Matching powers in a factorization for a decic potential in three dimensions

(a) A particle in three dimensions has H = −∇² + V with V = r¹⁰ + 6r⁸ + 8r⁶ − 17r⁴/2 − 59r²/4 (ħ²/2m = 1). E₀ is its lowest energy. Choose the factorization so as to cancel as much of V as possible. Does it give E₀ exactly?
(b) A particle in three dimensions has H = −∇² + V with V = r¹⁰ + 6r⁸ + 8r⁶ − 21r⁴/2 − 83r²/4 (ħ²/2m = 1). E₀ is its lowest energy with angular momentum ℓ = 1. The rest is as in (a).
(c) A particle in three dimensions has H = −∇² + V with V = r¹⁰ + 6r⁸ + 8r⁶ − 29r⁴/2 − 131r²/4 (ħ²/2m = 1). E₀ is its lowest energy with angular momentum ℓ = 3. The rest is as in (a).

Bounds are rounded outwards (lower ones down, upper ones up). Gaps and percentages come from the rounded numbers as printed.

(a) The ground state has no node, so work among radial states. Here ∇²ψ = ψ″ + 2ψ′/r, with weight r².

For real W(r), integrating ‖ψ′ + Wψ‖² by parts gives H = A†A + U, with A = d/dr + W and U = V + div W − W², where div W = W′ + 2W/r (it is enough to treat ψ that vanish near r = 0). As A†A ≥ 0, E₀ ≥ inf U, and a number lies under U if the difference can be written with no negative term. Take W = ar⁵ + br³ + kr, and cancel the coefficients in U of
  r¹⁰: 1 − a² = 0, take a = 1
  r⁸: 6 − 2ab = 6 − 2b = 0, so b = 3
  r⁶: −2ak − b² + 8 = −2k − 1 = 0, so k = −1/2

With W = r⁵ + 3r³ − r/2,
  div W = 7r⁴ + 15r² − 3/2 and W² = r¹⁰ + 6r⁸ + 8r⁶ − 3r⁴ + r²/4
  U = 3r⁴/2 − 3/2
  U + 3/2 = 3r⁴/2 ≥ 0
so E₀ ≥ −3/2 = −1.5, though not with equality, as U isn't constant.

It pays to cancel less. For W = 29r⁴/12 + 5r³/4,
  div W = 29r³/2 + 25r²/4 and W² = 841r⁸/144 + 145r⁷/24 + 25r⁶/16
  U = r¹⁰ + 23r⁸/144 − 145r⁷/24 + 103r⁶/16 − 17r⁴/2 + 29r³/2 − 17r²/2
  U + 23/24 = (r − 1)²[(r − 3/4)²(r⁶ + 7r⁵/2 + 47r⁴/6 + 257r³/32 + 1427r²/192 + 644r/81 + 46/27) + 563r³/41472 + 3839r²/9216] + r⁸/72 ≥ 0
so E₀ ≥ −23/24 > −0.96.

Upper bound. The mean energy of any trial state is at least E₀. The state ψ = e^(−ar²/2) has ⟨rⁿ⁺²⟩/⟨rⁿ⟩ = (n + 3)/(2a), and kinetic energy 3a/2. So ⟨H⟩ = 3a/2 + 10395/(32a⁵) + 2835/(8a⁴) + 105/a³ − 255/(8a²) − 177/(8a), which has a minimum near a = 3.70, and a = 7/2 gives E₀ ≤ 21/4 + 1485/2401 + 810/343 + 120/49 − 255/98 − 177/28 = 4215/2401 < 1.76.

A more flexible state does better. Take ψ = (1 + 8r²)φ with φ = e^(−3r²), so that ψ′/φ = 10r − 48r³. Averaging over the normalized φ², ⟨rⁿ⁺²⟩/⟨rⁿ⟩ = (n + 3)/12, so ⟨r²⟩ = 1/4, ⟨r⁴⟩ = 5/48, ⟨r⁶⟩ = 35/576, ⟨r⁸⟩ = 35/768, ⟨r¹⁰⟩ = 385/9216, ⟨r¹²⟩ = 5005/110592 and ⟨r¹⁴⟩ = 25025/442368. Then
  norm = ⟨64r⁴ + 16r² + 1⟩ = 20/3 + 4 + 1 = 35/3
  kinetic = ⟨2304r⁶ − 960r⁴ + 100r²⟩ = 140 − 100 + 25 = 65
  potential = ⟨64r¹⁴ + 400r¹² + 609r¹⁰ − 410r⁸ − 1072r⁶ − 489r⁴/2 − 59r²/4⟩ = 25025/6912 + 125125/6912 + 78155/3072 − 7175/384 − 2345/36 − 815/32 − 59/16 = −606559/9216
and E₀ ≤ (65 − 606559/9216)/(35/3) < −0.06.

So −0.96 ≤ E₀ ≤ −0.06, a gap of 9.4% of the zero-point energy (9.54). Numerically (uncertified) E₀ ≈ −0.835. On the same scale the lower bounds −1.50 and −0.96 miss it by 7.0% and 1.3%, and the upper bounds 1.76 and −0.06 by 27% and 8.1%.

(b) Writing ψ = rYf(r), with Y a spherical harmonic, makes f a radial function in 5 dimensions, with ∇²f = f″ + 4f′/r and weight r⁴.

For real W(r), integrating ‖f′ + Wf‖² by parts gives H = A†A + U, with A = d/dr + W and U = V + div W − W², where div W = W′ + 4W/r (it is enough to treat f that vanish near r = 0). Take W = ar⁵ + br³ + kr, and cancel the coefficients in U of
  r¹⁰: 1 − a² = 0, take a = 1
  r⁸: 6 − 2ab = 6 − 2b = 0, so b = 3
  r⁶: −2ak − b² + 8 = −2k − 1 = 0, so k = −1/2

With W = r⁵ + 3r³ − r/2,
  div W = 9r⁴ + 21r² − 5/2 and W² = r¹⁰ + 6r⁸ + 8r⁶ − 3r⁴ + r²/4
  U = 3r⁴/2 − 5/2
  U + 5/2 = 3r⁴/2 ≥ 0
so E₀ ≥ −5/2 = −2.5, though not with equality, as U isn't constant.

Upper bound. The state f = e^(−ar²/2) has ⟨rⁿ⁺²⟩/⟨rⁿ⟩ = (n + 5)/(2a), and kinetic energy 5a/2. So ⟨H⟩ = 5a/2 + 45045/(32a⁵) + 10395/(8a⁴) + 315/a³ − 735/(8a²) − 415/(8a), which has a minimum near a = 4.26, and a = 9/2 gives E₀ ≤ 45/4 + 5005/6561 + 770/243 + 280/81 − 245/54 − 415/36 = 16885/6561 < 2.6.

So −2.5 ≤ E₀ ≤ 2.6, a gap of 33% of the height above the bottom of the well (15.4). Numerically (uncertified) E₀ ≈ −1.45. On the same scale the lower bound misses it by 6.8%, and the upper by 26%.

(c) Writing ψ = r³Yf(r), with Y a spherical harmonic, makes f a radial function in 9 dimensions, with ∇²f = f″ + 8f′/r and weight r⁸.

For real W(r), integrating ‖f′ + Wf‖² by parts gives H = A†A + U, with A = d/dr + W and U = V + div W − W², where div W = W′ + 8W/r (it is enough to treat f that vanish near r = 0). Take W = ar⁵ + br³ + kr, and cancel the coefficients in U of
  r¹⁰: 1 − a² = 0, take a = 1
  r⁸: 6 − 2ab = 6 − 2b = 0, so b = 3
  r⁶: −2ak − b² + 8 = −2k − 1 = 0, so k = −1/2

With W = r⁵ + 3r³ − r/2,
  div W = 13r⁴ + 33r² − 9/2 and W² = r¹⁰ + 6r⁸ + 8r⁶ − 3r⁴ + r²/4
  U = 3r⁴/2 − 9/2
  U + 9/2 = 3r⁴/2 ≥ 0
so E₀ ≥ −9/2 = −4.5, though not with equality, as U isn't constant.

Upper bound. Take f = φ = r^(11/2) e^(−5r²), so that f′/φ = 11/(2r) − 10r. Averaging over the normalized φ², ⟨rⁿ⁺²⟩/⟨rⁿ⟩ = (n + 20)/20, so ⟨1/r²⟩ = 10/9, ⟨r²⟩ = 1, ⟨r⁴⟩ = 11/10, ⟨r⁶⟩ = 33/25, ⟨r⁸⟩ = 429/250 and ⟨r¹⁰⟩ = 3003/1250. Then
  kinetic = ⟨100r² − 110 + 121/(4r²)⟩ = 100 − 110 + 605/18 = 425/18
  potential = ⟨r¹⁰ + 6r⁸ + 8r⁶ − 29r⁴/2 − 131r²/4⟩ = 3003/1250 + 1287/125 + 264/25 − 319/20 − 131/4 = −15901/625
and E₀ ≤ 425/18 − 15901/625 < −1.83.

So −4.50 ≤ E₀ ≤ −1.83, a gap of 9.0% of the height above the bottom of the well (29.8). Numerically (uncertified) E₀ ≈ −2.749. On the same scale the lower bound misses it by 5.9%, and the upper by 3.1%.